Ground state of a quantum tree with five Dirichlet ends

The wires are AB, AD, BC, CE, DF, DG, GH, GI, HK, IJ, AO, BO, CO, HO, IO of length 1. On each, the Hamiltonian is −d²/dx². At an end marked O, ψ = 0. At the vertices A to K, ψ is continuous and its outgoing slopes add up to zero. Bound the lowest level λ₁.

Bounds are rounded outwards (lower ones down, upper ones up), and the tabulated energies are rounded up. Gaps come from the printed bounds.

The total length is 15, and cutting CE, DF, HK or IJ would isolate a part from O, so rearrangement onto an interval with one free end gives λ₁ ≥ π²/900 ≥ 0.0109.

The torsion function w solves −w″ = 1. Its vertex values, named after the vertices, obey Σ(own − neighbour's)/ℓ = Σℓ/2, summed over a vertex's wires, of lengths ℓ:

6A − 2B − 2D = 3
−2A + 6B − 2C = 3
−2B + 6C − 2E = 3
−2A + 6D − 2F − 2G = 3
−2C + 2E = 1
−2D + 2F = 1
−2D + 6G − 2H − 2I = 3
−2G + 6H − 2K = 3
−2G + 6I − 2J = 3
−2I + 2J = 1
−2H + 2K = 1

So (A, B, C, D, E, F, G, H, I, J, K) = (150, 118, 117, 245, 146, 274, 224, 170, 170, 199, 199)/58.

wire | ℓ | w, with x from the first end | maximum | ∫w | ∫w²
AB | 1 | 75/29 − 3x/58 − x²/2 | 75/29 at A | 2.394 | 5.76
AD | 1 | 75/29 + 62x/29 − x²/2 | 4.224 at D | 3.489 | 12.39
BC | 1 | 59/29 + 14x/29 − x²/2 | 2.151 at x = 14/29 | 2.109 | 4.45
CE | 1 | 117/58 + x − x²/2 | 73/29 at E | 2.351 | 5.55
DF | 1 | 245/58 + x − x²/2 | 137/29 at F | 4.557 | 20.79
DG | 1 | 245/58 + 4x/29 − x²/2 | 4.234 at x = 4/29 | 4.126 | 17.04
GH | 1 | 112/29 − 25x/58 − x²/2 | 112/29 at G | 3.480 | 12.18
GI | 1 | 112/29 − 25x/58 − x²/2 | 112/29 at G | 3.480 | 12.18
HK | 1 | 85/29 + x − x²/2 | 3.431 at K | 3.264 | 10.68
IJ | 1 | 85/29 + x − x²/2 | 3.431 at J | 3.264 | 10.68
AO | 1 | 75/29 − 121x/58 − x²/2 | 75/29 at A | 1.376 | 2.45
BO | 1 | 59/29 − 89x/58 − x²/2 | 59/29 at B | 1.101 | 1.56
CO | 1 | 117/58 − 44x/29 − x²/2 | 2.017 at C | 1.092 | 1.53
HO | 1 | 85/29 − 141x/58 − x²/2 | 85/29 at H | 1.549 | 3.12
IO | 1 | 85/29 − 141x/58 − x²/2 | 85/29 at I | 1.549 | 3.12

For a positive function, the least value of −w″/w is a lower bound (Barta), so λ₁ ≥ 1/max w ≥ 0.2116. As a trial state, w gives λ₁ ≤ ∫w/∫w² ≈ 39.181/123.48, at most 0.3174.

Grounding one more vertex (ψ = 0 there) gives a lowest level of at most λ₂. The new torsion function peaks at 3 for A, 29/7 for B, 9/2 for C, 19/8 for D, 217/47 for E, 2.873 for F, 7/3 for G, 3.759 for H, 3.759 for I, 64/15 for J and 64/15 for K. With G grounded it has A = 5/3, B = 5/3, C = 11/6, D = 11/6, E = 7/3, F = 7/3, H = 1, I = 1, J = 3/2, K = 3/2 and peaks at E and at F, so Barta gives λ₂ ≥ 0.428.

The energy of w is 39.181/123.48 ≈ 0.31731, and its variance is 15/123.48 − 0.31731² ≈ 0.02079. Temple's bound is 0.31731 − 0.02079/(0.428 − 0.31731), so λ₁ ≥ 0.1294, no better than Barta's 0.2116. Each further step solves −v″ = w and replaces w by v. The table gives its energy and variance, and Temple's bound both with λ₂ ≥ 0.428 and with λ₂ ≥ 0.628, which an exact count of levels proves.

step | upper | variance | lower, with 0.428 | with 0.628 | smaller gap/upper | time so far
1 | 0.31731 | 0.02079 | 0.1294 | 0.2503 | 21% | <1 ms
2 | 0.30335 | 0.00113 | 0.2942 | 0.2998 | 1.2% | 2 ms
3 | 0.30111 | 0.0002033 | 0.29950 | 0.30048 | 0.21% | 4 ms
4 | 0.300675 | 4.05×10⁻⁵ | 0.30035 | 0.30055 | 0.042% | 6 ms